Delsarte–Yudin bounds for 8 axes on ℝP³ with the soft-core repulsion 1/(1 + (r/0.8)³)

N = 8 undirected axes in ℝ⁴ act as classical particles. Two at an angle θ have the distance r = sin θ. (As unit quaternions they are orientations of a rigid body, and θ is half the rotation angle.) The energy E sums 1/(1 + (r/0.8)³) over all 28 pairs, and E₀ is its minimum. Particles may coincide.

Bounds, including those on the energy's second difference in N, are rounded outwards (lower ones down, upper ones up). Gaps and the slack on the trial come from the printed bounds.

Write 1/(1 + (r/0.8)³) as f(t), with t = cos²θ. The zonal polynomials of ℝP³ are P₁ = (4t − 1)/3, P₂ = (16t² − 12t + 1)/5, P₃ = (64t³ − 80t² + 24t − 1)/7, P₄ = (256t⁴ − 448t³ + 240t² − 40t + 1)/9, P₅ = (1024t⁵ − 2304t⁴ + 1792t³ − 560t² + 60t − 1)/11, … By the addition theorem, each structure factor S_k = 1 + (1/4) Σ_pairs P_k(t) is a sum of squares. For h = Σ c_k P_k,
E = 32 c₀ − 4 h(1) + Σ_pairs (f − h) + 4 Σ_(k≥1) c_k S_k,
so E₀ ≥ 32 c₀ − 4 h(1) if h ≤ f and c₁, c₂, … ≥ 0. Numerically f = 0.466 + 0.458 P₁ + 0.127 P₂ − 0.00737 P₃ − 0.0227 P₄ − 0.0124 P₅ − 0.00477 P₆ + … The negative P₃ term rules out h = f.

Linear programs find h, and interval arithmetic proves h ≤ f. The dual optimum (uncertified) gives a particle w partners at each contact point t, and its first negative S_k shows the least degree worth trying next.
degree | t (w) with w ≥ 0.01 | f(t) | lower bound | next S_k ≤ −0.002 (k ≤ 20) | seconds
1 | 0.143 (7) | 0.392 | 10.9807 | – | 0.06

The best of 300 descents has, numerically, 2 kinds of site (4 + 4). Its pairs lie at t = 0.068 (×6), 0.109 (×6), 0.155 (×12), 0.276 (×4), where f = 0.3627, 0.3783, 0.3975, 0.4537 (at the unrounded t). Its S_k start 0.0095, 0.54, 1.8, 0.42, 1.2, 1.0. Its verified energy gives 10.9807 ≤ E₀ ≤ 11.0304. Random positions average 13.061, so the correlation energy (the amount that the upper bound saves) is 2.031. Relative to the correlation energy, the gap is 2.4% at degree 1.

A short certificate is exactly
h = 0.4368 + 0.313 P₁,
with h ≤ f proved on 8 subintervals. It has h(1) = 0.7498 against f(1) = 1, so E₀ ≥ 10.9784. Its slack on the trial is 0.0520. From unrounded values, S₁ supplies 23.0% of that. The table shares out the rest, assigning the trial's pairs to the nearest local minimum of f − h.
t | P₁ | f | h | pairs | share of slack
0.143 | −0.143 | 0.3922 | 0.3921 | 28 | 77.0%
1 | 1 | 1.0000 | 0.7498 | 0 | 0%

The same h gives E₀ ≥ 0.2184N² − 0.3749N for every N.
N | lower | upper
6 | 5.6130 | 5.6410
7 | 8.0773 | 8.1125
8 | 10.9784 | 11.0304
9 | 14.3163 | 14.3838
10 | 18.0910 | 18.1333
With the best bounds for 8, this puts E₀(9) − 2E₀(8) + E₀(7) between 0.33 and 0.54.